Order of two Bloch levels at U in an orthorhombic lattice with space group P222

A particle in the infinite continuum has H = −∇² + V, with

V = 0.4 C₁ − 0.4 C₂ + 0.4 C₃ + 0.4 C₄
C₁ = cos y
C₂ = cos x cos y
C₃ = cos x cos z
C₄ = sin x sin y sin z

The coordinates are the phases bᵢ·r of the cell's reciprocal basis, so ∇² = ∂x² + 0.75∂y² + 1.25∂z², with energies in units of ħ²b₁²/2m. Reciprocal vectors G = (h, j, l) have integer entries, and |G|² = h² + 0.75j² + 1.25l².

At Bloch vector k = (1/2, 0, 1/2), sector A is even under (x, y, z) → (−x, −y, z), and odd under (x, −y, −z). Sector B is even under (−x, y, −z), and odd under (−x, −y, z). Bound their lowest levels, E_A and E_B, and Δ = E_B − E_A.

Bounds are rounded outwards (lower ones down, upper ones up), and each term in a sum's upper bound is rounded up. Percentages, and bounds on Δ for this V, come from the printed numbers.

Term by term V ≥ −(0.4×1 + 0.4×1 + 0.4×1 + 0.4×1) = −1.6, and subdividing the cell proves V ≥ v = −1.21.

Sector A has symmetrized waves of kinetic energy 0.5625, 1.3125, 1.3125, …, of which ten are needed.

function | kinetic energy t | mean square
f₁ = cos(x/2) sin(z/2) | 0.5625 | 1/4
f₂ = sin(x/2) sin y cos(z/2) | 1.3125 | 1/8
f₃ = cos(x/2) cos y sin(z/2) | 1.3125 | 1/8
f₄ = cos(3x/2) sin(z/2) | 2.5625 | 1/4
f₅ = cos(x/2) sin(3z/2) | 3.0625 | 1/4
f₆ = sin(3x/2) sin y cos(z/2) | 3.3125 | 1/8
f₇ = cos(3x/2) cos y sin(z/2) | 3.3125 | 1/8
f₈ = sin(x/2) sin y cos(3z/2) | 3.8125 | 1/8
f₉ = cos(3x/2) sin(3z/2) | 5.0625 | 1/4
f₁₀ = sin(3x/2) sin y cos(3z/2) | 5.8125 | 1/8

C₁f₁ = f₃
C₂f₁ = (1/2) f₃ + (1/2) f₇
C₃f₁ = −(1/4) f₁ − (1/4) f₄ + (1/4) f₅ + (1/4) f₉
C₄f₁ = (1/4) f₂ + (1/4) f₆ − (1/4) f₈ − (1/4) f₁₀
Vf₁ = −0.1 f₁ + 0.1 f₂ + 0.2 f₃ − 0.1 f₄ + 0.1 f₅ + 0.1 f₆ − 0.2 f₇ − 0.1 f₈ + 0.1 f₉ − 0.1 f₁₀

So f₁ has energy θ = 0.5625 − 0.1 = 0.4625, and squared couplings (after normalization) w₂ = 0.1²/2 = 0.005, w₃ = 0.2²/2 = 0.02, w₄ = 0.1² = 0.01, w₅ = 0.1² = 0.01, w₆ = 0.1²/2 = 0.005, w₇ = 0.2²/2 = 0.02, w₈ = 0.1²/2 = 0.005, w₉ = 0.1² = 0.01 and w₁₀ = 0.1²/2 = 0.005. Orthogonal to f₁, H ≥ t + v ≥ 1.3125 − 1.21 = 0.1025. By the Schur complement, any E below 0.1025 with Σ w/(t + v − E) ≤ θ − E is a lower bound. At E = 0.03 the sum is 0.025/0.0725 + 0.01/1.3225 + 0.01/1.8225 + 0.025/2.0725 + 0.005/2.5725 + 0.01/3.8225 + 0.005/4.5725 ≤ 0.345 + 0.008 + 0.006 + 0.013 + 0.002 + 0.003 + 0.002 = 0.379, and θ − E = 0.4325, so E_A ≥ 0.03. Temple's inequality gives nothing from f₁, since 0.1025, the bound on the sector's second level, doesn't exceed θ. V averages −0.1 in f₃, so f₁ + u f₃ has energy (0.4625 + 0.2 u + 0.60625 u²)/(1 + 0.5 u²), and u = −0.26 gives E_A ≤ 0.44.

Sector B starts at t = 0.5625, 1.3125, 1.3125, …, of which ten are needed.

function | t | mean square
g₁ = sin(x/2) sin(z/2) | 0.5625 | 1/4
g₂ = sin(x/2) cos y sin(z/2) | 1.3125 | 1/8
g₃ = cos(x/2) sin y cos(z/2) | 1.3125 | 1/8
g₄ = sin(3x/2) sin(z/2) | 2.5625 | 1/4
g₅ = sin(x/2) sin(3z/2) | 3.0625 | 1/4
g₆ = sin(3x/2) cos y sin(z/2) | 3.3125 | 1/8
g₇ = cos(3x/2) sin y cos(z/2) | 3.3125 | 1/8
g₈ = cos(x/2) sin y cos(3z/2) | 3.8125 | 1/8
g₉ = sin(3x/2) sin(3z/2) | 5.0625 | 1/4
g₁₀ = cos(3x/2) sin y cos(3z/2) | 5.8125 | 1/8

C₁g₁ = g₂
C₂g₁ = −(1/2) g₂ + (1/2) g₆
C₃g₁ = (1/4) g₁ − (1/4) g₄ − (1/4) g₅ + (1/4) g₉
C₄g₁ = (1/4) g₃ − (1/4) g₇ − (1/4) g₈ + (1/4) g₁₀
Vg₁ = 0.1 g₁ + 0.6 g₂ + 0.1 g₃ − 0.1 g₄ − 0.1 g₅ − 0.2 g₆ − 0.1 g₇ − 0.1 g₈ + 0.1 g₉ + 0.1 g₁₀

Here θ = 0.5625 + 0.1 = 0.6625, and w₂ = 0.6²/2 = 0.18, w₃ = 0.1²/2 = 0.005, w₄ = 0.1² = 0.01, w₅ = 0.1² = 0.01, w₆ = 0.2²/2 = 0.02, w₇ = 0.1²/2 = 0.005, w₈ = 0.1²/2 = 0.005, w₉ = 0.1² = 0.01 and w₁₀ = 0.1²/2 = 0.005. E must stay below 1.3125 − 1.21 = 0.1025. At E = −0.14 the sum is 0.185/0.2425 + 0.01/1.4925 + 0.01/1.9925 + 0.025/2.2425 + 0.005/2.7425 + 0.01/3.9925 + 0.005/4.7425 ≤ 0.763 + 0.007 + 0.006 + 0.012 + 0.002 + 0.003 + 0.002 = 0.795, and θ − E = 0.8025, so E_B ≥ −0.14. Temple fails, as 0.1025 ≤ θ. V averages 0.1 in g₂, so g₁ + u g₂ has energy (0.6625 + 0.6 u + 0.70625 u²)/(1 + 0.5 u²), and u = −0.64 gives E_B ≤ 0.48.

So far −0.58 ≤ Δ ≤ 0.45, which leaves the order open. Now let P project on a sector's n functions of least kinetic energy, listed above or not. Ritz's upper bound ignores the rest. Schur's lower bound keeps the couplings to them, but lowers V to −1.21 among them. Aronszajn's lowers W = V + 1.21 ≥ 0 to WP(PWP)⁻¹PW, and also bounds the second level, which Temple's inequality needs.

sector | n | Ritz (upper) | Schur | Aronszajn | Temple | (upper − best lower)/splitting | time
A | 1 | 0.47 | 0.03 | 0.06 | no bound | 1229% | 5 ms
A | 3 | 0.431 | 0.401 | 0.402 | 0.347 | 87% | 4 ms
A | 7 | 0.4194 | 0.4119 | 0.4120 | 0.3863 | 22% | 5 ms
A | 16 | 0.41419 | 0.41407 | 0.41407 | 0.41326 | 0.36% | 5 ms
A | 37 | 0.4141001 | 0.4140917 | 0.4140918 | 0.4139891 | 0.025% | 9 ms
A | 83 | 0.41409271 | 0.41409270 | 0.41409270 | 0.41409259 | 3.0×10⁻⁵% | 19 ms
B | 1 | 0.67 | −0.14 | −0.03 | no bound | 2098% | 5 ms
B | 3 | 0.467 | 0.435 | 0.436 | 0.386 | 93% | 5 ms
B | 7 | 0.459 | 0.441 | 0.442 | 0.413 | 51% | 5 ms
B | 16 | 0.44771 | 0.44740 | 0.44741 | 0.44590 | 0.90% | 6 ms
B | 37 | 0.447471 | 0.447458 | 0.447458 | 0.447352 | 0.039% | 9 ms
B | 83 | 0.44745999 | 0.44745998 | 0.44745998 | 0.44745983 | 3.0×10⁻⁵% | 20 ms

Hence 0.03336727 ≤ Δ ≤ 0.03336729, and A is lower. Among all the levels at this k (uncertified), E_A is band 2 and E_B is band 3.

First-order perturbation theory gives Δ = 0.2. Second order gives 0.4625 − 0.025/0.75 − 0.01/2 − 0.01/2.5 − 0.025/2.75 − 0.005/3.25 − 0.01/4.5 − 0.005/5.25 ≈ 0.4064 for A, which is provably too low, by about 23% of |Δ|. For B it gives 0.6625 − 0.185/0.75 − 0.01/2 − 0.01/2.5 − 0.025/2.75 − 0.005/3.25 − 0.01/4.5 − 0.005/5.25 ≈ 0.3930, which is provably too low, by about 163% of |Δ|.

By Hellmann–Feynman, ⟨C⟩ is a level's slope in that term's amplitude. The means in the converged states are uncertified, and the last column is proved.

term | mean in f₁ | in state A | in g₁ | in state B | Δ without the term
C₁ | 0 | −0.23 | 0 | −0.54 | [0.204, 0.205]
C₂ | 0 | −0.09 | 0 | 0.29 | [0.196, 0.197]
C₃ | −1/4 | −0.29 | 1/4 | 0.22 | [−0.168, −0.167]
C₄ | 0 | −0.05 | 0 | −0.04 | [0.0329, 0.0330]

Removing C₃ reverses the order.